A Schur complement for Rydberg atoms with blockade on a trigonal bipyramid

The bonds ⟨ij⟩ are 1–2, 1–3, 1–4, 1–5, 2–3, 2–4, 2–5, 3–4, 3–5. Each atom is 0 or 1 (excited, at energy δ), and bonded atoms are never both excited. Each allowed flip has amplitude −g. Enclose the lowest eigenvalue E₀ for
  (a) g = 3; δ = 1
  (b) g = 1; δ = −1
  (c) g = 1; δ = −3
  (d) g = 1; δ = 2 on sites 4, 5 and 4 elsewhere

Bounds, including intermediate ones, are rounded outwards (lower ones down, upper ones up). Percentages come from the rounded numbers as printed.

(a) No off-diagonal element is positive, so by Perron–Frobenius some ground state is nonnegative and has every symmetry. Up to the site permutations (1 2 3), (1 2) and (4 5), the amplitudes (with their weights) are ψ₁ on 00000 (1), ψ₂ on 10000 (3), ψ₃ on 00010 (2), ψ₄ on 00011 (1). The weight w counts the configurations that share an amplitude. H is symmetric for the squared norm Σ wψ², and ⟨H⟩ = Σ wψ(Hψ)/Σ wψ². On the amplitudes, H acts as
  (Hψ)₁ = −9ψ₂ − 6ψ₃
  (Hψ)₂ = −3ψ₁ + ψ₂
  (Hψ)₃ = −3ψ₁ + ψ₃ − 3ψ₄
  (Hψ)₄ = −6ψ₃ + 2ψ₄

Single out ψ₁, which has the lowest diagonal entry. Call its index a, and write Hₐₖ for the coefficient of ψₖ in (Hψ)ₐ. The block Q of the other amplitudes has no positive off-diagonal element. So for any positive vector u, it exceeds the diagonal matrix of the ratios dₖ = (Qu)ₖ/uₖ by a sum of squares. Eliminating those amplitudes then proves H ≥ E, if E is below every dₖ and Σₖ HₐₖHₖₐ/(dₖ − E) ≤ Hₐₐ − E. With u = (1, …, 1) the ratios are 1, −2, −4, and E = −6.99 passes:
  27/(1 + 6.99) + 18/(−2 + 6.99) ≤ 6.9865 ≤ 6.99.

For an upper bound, ψ = (13, 5, 7, 5) has Hψ = (−87, −34, −47, −32) and ⟨H⟩ = (−1131 − 510 − 658 − 160)/(169 + 75 + 98 + 25) = −2459/367 ≤ −6.7002. Second-order perturbation theory, Hₐₐ − Σₖ HₐₖHₖₐ/(Hₖₖ − Hₐₐ), gives −27 − 18 = −45, provably too low.

Hence −6.99 ≤ E₀ ≤ −6.7002, a gap of 4.3% of the trial energy's depth below the best unsymmetrized configuration (at 0). Numerically (uncertified) E₀ ≈ −6.7014, so the lower bound has over 99% of the slack.

(b) Now
  (Hψ)₁ = −3ψ₂ − 2ψ₃
  (Hψ)₂ = −ψ₁ − ψ₂
  (Hψ)₃ = −ψ₁ − ψ₃ − ψ₄
  (Hψ)₄ = −2ψ₃ − 2ψ₄

Single out ψ₄. With u = (7, 3, 7) the ratios are −23/7, −10/3, −2, and E = −3.42 passes:
  2/(−2 + 3.42) ≤ 1.4085 ≤ −2 + 3.42 = 1.42.

With u = (19, 8, 20) the ratios are −64/19, −27/8, −39/20, and E = −3.39 passes:
  2/(−39/20 + 3.39) ≤ 1.3889 ≤ −2 + 3.39 = 1.39.

For an upper bound, ψ = (10, 4, 11, 16) has Hψ = (−34, −14, −37, −54) and ⟨H⟩ = (−340 − 168 − 814 − 864)/(100 + 48 + 242 + 256) = −1093/323 ≤ −3.3839. Second-order perturbation theory gives −2 − 2 = −4, provably too low.

Hence −3.39 ≤ E₀ ≤ −3.3839, a gap of 0.44% of the trial energy's depth below the best unsymmetrized configuration (at −2). Numerically E₀ ≈ −3.38473, so the lower bound has 86% of the slack.

(c) Now
  (Hψ)₁ = −3ψ₂ − 2ψ₃
  (Hψ)₂ = −ψ₁ − 3ψ₂
  (Hψ)₃ = −ψ₁ − 3ψ₃ − ψ₄
  (Hψ)₄ = −2ψ₃ − 6ψ₄

Single out ψ₄. With u = (1, …, 1) the ratios are −5, −4, −4, and E = −6.74 passes:
  2/(−4 + 6.74) ≤ 0.7300 ≤ −6 + 6.74 = 0.74.

With u = (2, 1, 3) the ratios are −9/2, −5, −11/3, and E = −6.67 passes:
  2/(−11/3 + 6.67) ≤ 0.6660 ≤ −6 + 6.67 = 0.67.

For an upper bound, ψ = (3, 1, 8, 26) has Hψ = (−19, −6, −53, −172) and ⟨H⟩ = (−57 − 18 − 848 − 4472)/(9 + 3 + 128 + 676) = −5395/816 ≤ −6.6115. Second-order perturbation theory gives −6 − 2/3 ≈ −6.667, within the bounds.

Hence −6.67 ≤ E₀ ≤ −6.6115, a gap of 9.6% of the trial energy's depth below the best unsymmetrized configuration (at −6). Numerically E₀ ≈ −6.6123, so the lower bound has 99% of the slack.

(d) Now
  (Hψ)₁ = −3ψ₂ − 2ψ₃
  (Hψ)₂ = −ψ₁ + 4ψ₂
  (Hψ)₃ = −ψ₁ + 2ψ₃ − ψ₄
  (Hψ)₄ = −2ψ₃ + 4ψ₄

Single out ψ₁. With u = (1, …, 1) the ratios are 4, 1, 2, and E = −1.4 passes:
  3/(4 + 1.4) + 2/(1 + 1.4) ≤ 1.3889 ≤ 1.4.

With u = (1, 2, 1) the ratios are 4, 3/2, 0, and E = −1.29 passes:
  3/(4 + 1.29) + 2/(3/2 + 1.29) ≤ 1.2840 ≤ 1.29.

For an upper bound, ψ = (15, 3, 5, 2) has Hψ = (−19, −3, −7, −2) and ⟨H⟩ = (−285 − 27 − 70 − 4)/(225 + 27 + 50 + 4) = −193/153 ≤ −1.2614. Second-order perturbation theory gives −3/4 − 1 = −1.75, provably too low.

Hence −1.29 ≤ E₀ ≤ −1.2614, a gap of 2.3% of the trial energy's depth below the best unsymmetrized configuration (at 0). Numerically E₀ ≈ −1.2635, so the lower bound has 93% of the slack.